A one-dimensional complex A₂B with contact forces

The real line holds two bosons A of mass 4 and charge −1 and one particle B of mass 5 and charge 4. H = Σpᵢ²/2mᵢ + Σgᵢⱼδ(xᵢ − xⱼ) over three pairs (ħ = 1), with the charges' products g(AA) = 1 and g(AB) = −4. Is A₂B stable, and where is the bottom E of its spectrum?

Decimal bounds, including those on the margin of stability, are rounded outwards (lower ones down, upper ones up). Percentages come from the printed bounds.

A pair of reduced mass μ has the cusp exp(−κ|x|), with κ = −μg: κ(AA) = −1 × 2 = −2 and κ(AB) = 4 × 20/9 = 80/9. So AB is bound at −½ × 80/9 × 4 = −160/9.

Hall–Post: the internal kinetic energy is the sum of the pairs' relative ones with weights (mᵢ + mⱼ)/13, and each weight divides that pair's energy. Dropping the AA repulsion leaves E ≥ −2 × (160/9)/(9/13) = −4160/81 ≥ −51.3581.

Barta: E is at least the least Hψ/ψ of any positive ψ. The product ψ of the three cusps cancels every δ, and decays in each gap at the rate a = Σκ of the pairs spanning it. With vᵢ = −∂ᵢ ln ψ/mᵢ, the two orderings up to reflection have
ordering | a | v | Hψ/ψ = −Σ½mv² | probability
AAB | 62/9, 160/9 | −31/18, −49/18, 32/9 | −961/162 − 2401/162 − 2560/81 = −4241/81 | 31/71
ABA | 62/9, 62/9 | −31/18, 0, 31/18 | −961/162 − 961/162 = −961/81 | 40/71
The least value, in AAB, proves E ≥ −4241/81 ≥ −52.3581. The probabilities go as 1/Πa, halved for ABA with no separate mirror image, and averaging gives E ≤ −6293/213 ≤ −29.5446.

The v need not be a gradient. Squaring ∂ᵢ + mᵢvᵢ proves E ≥ −max Σ½mv² whenever the separation speeds of two neighbours, before and after their exchange, add up to at least −2g: −2 for AA and 8 for AB. The optimum rounds to this, with v reversed and negated in mirror images.
ordering | v | Σ½mv²
AAB | −1.27, −2.27, 2.83 | 33.55385
ABA | −2.9, 0, 2.9 | 33.64
In AAB, for instance, AA has 2 × (−1) = −2 and AB has 5.1 + 2.9 = 8 with ABA. Hence E ≥ −33.64.

For an upper bound, let the rate in a gap depend freely on the two groups that it separates: a = 8.7 for A–AB and 16.2 for B–A₂.
ordering | probability | v | Σ½mv² | contacts Σga
AAB | 0.5179 | −2.175, −1.875, 3.24 | 42.74 | 8.7 − 64.8 = −56.1
ABA | 0.4821 | −2.175, 0, 2.175 | 18.92 | −34.8 − 34.8 = −69.6
The unrounded entries give E ≤ −31.3541, and sums of 3, 8 and 24 such functions, with identical particles told apart and then symmetrized, give −31.8943, −32.0221 and −32.0438 (0.73 s).

Against E ≤ −32.0438, relative gaps are 60% for Hall–Post, 63% for Barta and 4.8% for the unrounded v, whose bound is −33.5866 (6 ms). Dropping the AA repulsion lowers that to −37.510. Uncertified, the optimum's multipliers (and the trial state) give probability 0.621 (0.552) to AAB and 0.379 (0.448) to ABA, while ⟨δ⟩ is 3.15 (4.15) for AA and 8.79 (8.53) for AB.

Thresholds are −160/9 for A + AB and 0 for B + A₂. So A₂B is stable, by at least 14.2660 and at most 15.8089, against A + AB.